Temple and Schur bounds for Mn₆ as a doubly bridged pair of triangles

Sites 1, 6 are Mn⁴⁺ (s = 3/2); sites 2, 3, 4, 5 are Mn³⁺ (s = 2). H = Σ J Sᵢ·Sⱼ over 8 bonds (model values, cm⁻¹):
J = 70 on 1–2, 4–6
J = 60 on 1–3, 5–6
J = 20 on 2–5, 3–4
J = 10 on 2–3, 4–5
Bound E(S), the lowest energy of total spin S, and find the ground state's spin.

Bounds are rounded outwards (lower ones down, upper ones up), and the squared elements w and the terms of Schur's sum are rounded up. Errors and differences come from the printed numbers.

With S(…) summing spins, H is H₀ = 10 S₂·S₃ + 60 S₁·S(2,3) + 10 S₄·S₅ + 60 S(4,5)·S₆ plus V = 10 S₁·S₂ + 20 S₂·S₅ + 20 S₃·S₄ + 10 S₄·S₆. If S(2,3), S(1,2,3), S(4,5) and S(4,5,6) have spins a, b, c and d, H₀ has Kambe's levels ε = −25 a(a+1) + 30 b(b+1) − 25 c(c+1) + 30 d(d+1) − 345. Piece by piece,
  10 S₂·S(1,5) ≥ −10×2×(7/2 + 1) = −90
  10 S₄·S(3,6) ≥ −10×2×(7/2 + 1) = −90
  10 S₂·S₅ ≥ −10×2×(2 + 1) = −60
  10 S₃·S₄ ≥ −10×2×(2 + 1) = −60
Pairs in several pieces get their full J: 2×10 = 20 on 2–5, 3–4. So V ≥ −90 − 90 − 60 − 60 = −300.

By Weyl, a sector's nth level is at least its nth ε − 300; ρ is this bound for n = 2. Its first Kambe state has ⟨H⟩ = η ≥ E, where each bond of V adds J × projection factors × the dot product of the groups it joins. V's squared elements w to other states follow from 6j symbols, and only nonzero ones are listed. Temple gives E ≥ η − Σw/(ρ − η) if η < ρ. The Schur complement gives E ≥ L if L < ρ and Σ w/(ε − 300 − L) ≤ η − L.

S = 0, 50 multiplets: (a, b, c, d) = (4, 5/2, 4, 5/2) at ε = −820, (3, 3/2, 3, 3/2) at −720, (3, 5/2, 4, 5/2) at −620, (4, 5/2, 3, 5/2) at −620, …
  η = −820 + 10×(1/2)×(−15/2) + 20×(5/7)×(5/7)×(−35/4) + 20×(5/7)×(5/7)×(−35/4) + 10×(1/2)×(−15/2) = −7515/7, between −1073.572 and −1073.571, and ρ = −1020.
  To (3, 3/2, 3, 3/2) at −720: w = (20 + 20)²×54/49 < 1763.3
  To (3, 5/2, 4, 5/2) at −620: w = (7×10 − 5×20 + 5×20)²×135/5488 < 120.54
  To (4, 5/2, 3, 5/2) at −620: w = (5×20 − 5×20 + 7×10)²×135/5488 < 120.54
  To (3, 5/2, 3, 5/2) at −420: w = (20 + 20)²×729/38416 < 30.363
  To (4, 7/2, 4, 7/2) at −400: w = (20 + 20)²×675/3136 < 344.39
  To (3, 7/2, 3, 7/2) at 0: w = (20 + 20)²×3/153664 < 0.031237
  Temple: E ≥ −1073.572 − 2379.164237/53.571 ≥ −1118.0.
  Schur: L = −1098.4 works, as 1763.3/78.4 + 120.54/178.4 + 120.54/178.4 + 30.363/378.4 + 344.39/398.4 + 0.031237/798.4 ≤ 22.492 + 0.676 + 0.676 + 0.081 + 0.865 + 0.001 = 24.791 ≤ 24.828.

S = 1, 138 multiplets: (a, b, c, d) = (4, 5/2, 4, 5/2) at ε = −820, (3, 3/2, 4, 5/2) at −770, (4, 5/2, 3, 3/2) at −770, (3, 3/2, 3, 3/2) at −720, …
  η = −820 + 10×(1/2)×(−15/2) + 20×(5/7)×(5/7)×(−31/4) + 20×(5/7)×(5/7)×(−31/4) + 10×(1/2)×(−15/2) = −51605/49, between −1053.164 and −1053.163, and ρ = −1070.
  To (3, 3/2, 3, 3/2) at −720: w = (20 + 20)²×162/175 < 1481.2
  To (3, 5/2, 4, 5/2) at −620: w = (49×10 − 31×20 + 31×20)²×135/268912 < 120.54
  To (4, 5/2, 3, 5/2) at −620: w = (31×20 − 31×20 + 49×10)²×135/268912 < 120.54
  To (4, 5/2, 4, 7/2) at −610: w = (20 + 20)²×1875/9604 < 312.37
  To (4, 7/2, 4, 5/2) at −610: w = (20 + 20)²×1875/9604 < 312.37
  To (3, 3/2, 3, 5/2) at −570: w = (20 + 20)²×162/8575 < 30.228
  To (3, 5/2, 3, 3/2) at −570: w = (20 + 20)²×162/8575 < 30.228
  To (3, 5/2, 3, 5/2) at −420: w < 23.819
  To (4, 7/2, 4, 7/2) at −400: w = (20 + 20)²×30375/153664 < 316.28
  To (3, 5/2, 3, 7/2) at −210: w = (20 + 20)²×27/470596 < 0.091799
  To (3, 7/2, 3, 5/2) at −210: w = (20 + 20)²×27/470596 < 0.091799
  To (3, 7/2, 3, 7/2) at 0: w = (20 + 20)²×135/7529536 < 0.028688
  Temple fails, as η ≥ ρ.
  Schur: L = −1083 works, as 1481.2/63 + 120.54/163 + 120.54/163 + 312.37/173 + 312.37/173 + 30.228/213 + 30.228/213 + 23.819/363 + 316.28/383 + 0.091799/573 + 0.091799/573 + 0.028688/783 ≤ 23.512 + 0.74 + 0.74 + 1.806 + 1.806 + 0.142 + 0.142 + 0.066 + 0.826 + 0.001 + 0.001 + 0.001 = 29.783 ≤ 29.836.

S = 2, 196 multiplets: (a, b, c, d) = (4, 5/2, 4, 5/2) at ε = −820, (3, 3/2, 4, 5/2) at −770, (4, 5/2, 3, 3/2) at −770, (3, 3/2, 3, 3/2) at −720, …
  η = −820 + 10×(1/2)×(−15/2) + 20×(5/7)×(5/7)×(−23/4) + 20×(5/7)×(5/7)×(−23/4) + 10×(1/2)×(−15/2) = −49605/49, between −1012.35 and −1012.34, and ρ = −1070.
  To (3, 3/2, 3, 3/2) at −720: w = (20 + 20)²×108/175 < 987.5
  To (3, 5/2, 4, 5/2) at −620: w = (49×10 − 23×20 + 23×20)²×135/268912 < 120.6
  To (4, 5/2, 3, 5/2) at −620: w = (23×20 − 23×20 + 49×10)²×135/268912 < 120.6
  To (4, 5/2, 4, 7/2) at −610: w = (20 + 20)²×10125/19208 < 843.4
  To (4, 7/2, 4, 5/2) at −610: w = (20 + 20)²×10125/19208 < 843.4
  To (3, 3/2, 3, 5/2) at −570: w = (20 + 20)²×2916/60025 < 77.73
  To (3, 5/2, 3, 3/2) at −570: w = (20 + 20)²×2916/60025 < 77.73
  To (3, 5/2, 3, 5/2) at −420: w < 13.12
  To (4, 7/2, 4, 7/2) at −400: w = (20 + 20)²×50625/307328 < 263.6
  To (3, 3/2, 3, 7/2) at −360: w = (20 + 20)²×9/96040 < 0.15
  To (3, 7/2, 3, 3/2) at −360: w = (20 + 20)²×9/96040 < 0.15
  To (3, 5/2, 3, 7/2) at −210: w = (20 + 20)²×729/4705960 < 0.2479
  To (3, 7/2, 3, 5/2) at −210: w = (20 + 20)²×729/4705960 < 0.2479
  To (3, 7/2, 3, 7/2) at 0: w = (20 + 20)²×225/15059072 < 0.02391
  Temple fails, as η ≥ ρ.
  Schur: L = −1070.1 works, as 987.5/50.1 + 120.6/150.1 + 120.6/150.1 + 843.4/160.1 + 843.4/160.1 + 77.73/200.1 + 77.73/200.1 + 13.12/350.1 + 263.6/370.1 + 0.15/410.1 + 0.15/410.1 + 0.2479/560.1 + 0.2479/560.1 + 0.02391/770.1 ≤ 19.72 + 0.81 + 0.81 + 5.27 + 5.27 + 0.39 + 0.39 + 0.04 + 0.72 + 0.01 + 0.01 + 0.01 + 0.01 + 0.01 = 33.47 ≤ 57.75. Only L < ρ stops L from rising, although V doesn't couple the first state to the second.

S = 3, 216 multiplets: (a, b, c, d) = (4, 5/2, 4, 5/2) at ε = −820, (3, 3/2, 4, 5/2) at −770, (4, 5/2, 3, 3/2) at −770, (3, 3/2, 3, 3/2) at −720, …
  η = −820 + 10×(1/2)×(−15/2) + 20×(5/7)×(5/7)×(−11/4) + 20×(5/7)×(5/7)×(−11/4) + 10×(1/2)×(−15/2) = −46605/49, between −951.13 and −951.12, and ρ = −1070.
  To (3, 3/2, 3, 3/2) at −720: w = (20 + 20)²×324/1225 < 423.2
  To (3, 5/2, 4, 5/2) at −620: w = (49×10 − 11×20 + 11×20)²×135/268912 < 120.6
  To (4, 5/2, 3, 5/2) at −620: w = (11×20 − 11×20 + 49×10)²×135/268912 < 120.6
  To (4, 5/2, 4, 7/2) at −610: w = (20 + 20)²×16875/19208 < 1406
  To (4, 7/2, 4, 5/2) at −610: w = (20 + 20)²×16875/19208 < 1406
  To (3, 3/2, 3, 5/2) at −570: w = (20 + 20)²×4374/60025 < 116.6
  To (3, 5/2, 3, 3/2) at −570: w = (20 + 20)²×4374/60025 < 116.6
  To (3, 5/2, 3, 5/2) at −420: w < 3
  To (4, 7/2, 4, 7/2) at −400: w = (20 + 20)²×37125/307328 < 193.3
  To (3, 3/2, 3, 7/2) at −360: w = (20 + 20)²×9/19208 < 0.7497
  To (3, 7/2, 3, 3/2) at −360: w = (20 + 20)²×9/19208 < 0.7497
  To (3, 5/2, 3, 7/2) at −210: w = (20 + 20)²×243/941192 < 0.4131
  To (3, 7/2, 3, 5/2) at −210: w = (20 + 20)²×243/941192 < 0.4131
  To (3, 7/2, 3, 7/2) at 0: w = (20 + 20)²×165/15059072 < 0.01754
  Temple fails, as η ≥ ρ.
  Schur: L = −1070.1 works, as 423.2/50.1 + 120.6/150.1 + 120.6/150.1 + 1406/160.1 + 1406/160.1 + 116.6/200.1 + 116.6/200.1 + 3/350.1 + 193.3/370.1 + 0.7497/410.1 + 0.7497/410.1 + 0.4131/560.1 + 0.4131/560.1 + 0.01754/770.1 ≤ 8.45 + 0.81 + 0.81 + 8.79 + 8.79 + 0.59 + 0.59 + 0.01 + 0.53 + 0.01 + 0.01 + 0.01 + 0.01 + 0.01 = 29.42 ≤ 118.97. Only L < ρ stops L from rising, although V doesn't couple the first state to the second.

Diagonalization certifies −1084.45 ≤ E(0) ≤ −1084.44. Errors from that upper end, relative to η − E ≈ −1073.571 + 1084.44 = 10.869, with Schur and Ritz keeping the lowest Kambe states exactly:
  Weyl: ≥ −1120 (327%)
  Temple: ≥ −1118.0 (309%)
  1 state: ≥ −1098.4 (128%), ≤ −1073.571 (100%)
  2 states: ≥ −1085.9 (13%), ≤ −1082.1 (22%)
  4 states: ≥ −1085.38 (8.6%), ≤ −1082.9 (14%)
  5 states: ≥ −1084.76 (2.9%), ≤ −1083.3 (10%)
  9 states: ≥ −1084.64 (1.8%), ≤ −1083.49 (8.7%)
  17 states: ≥ −1084.65 (1.9%), ≤ −1083.68 (7.0%)
Schur's bound holds at every size, but need not rise with it.
Second-order perturbation theory, −1073.571 − 1763.3/100 − 120.54/200 − 120.54/200 − 30.363/400 − 344.39/420 − 0.031237/820 ≈ −1093.3, is too low by 82% of η − E.

For other spins Weyl gives E(4) ≥ −1120 from (4, 5/2, 4, 5/2), E(5) ≥ −1120 from (4, 5/2, 4, 5/2), E(6) ≥ −910 from (4, 5/2, 4, 7/2), and no less for the rest. Schur improves that to E(4) ≥ −1070.1 and E(5) ≥ −930.3. So S = 0 is lowest, by between −1083 + 1084.44 = 1.44 and −1053.163 + 1084.45 = 31.287 cm⁻¹.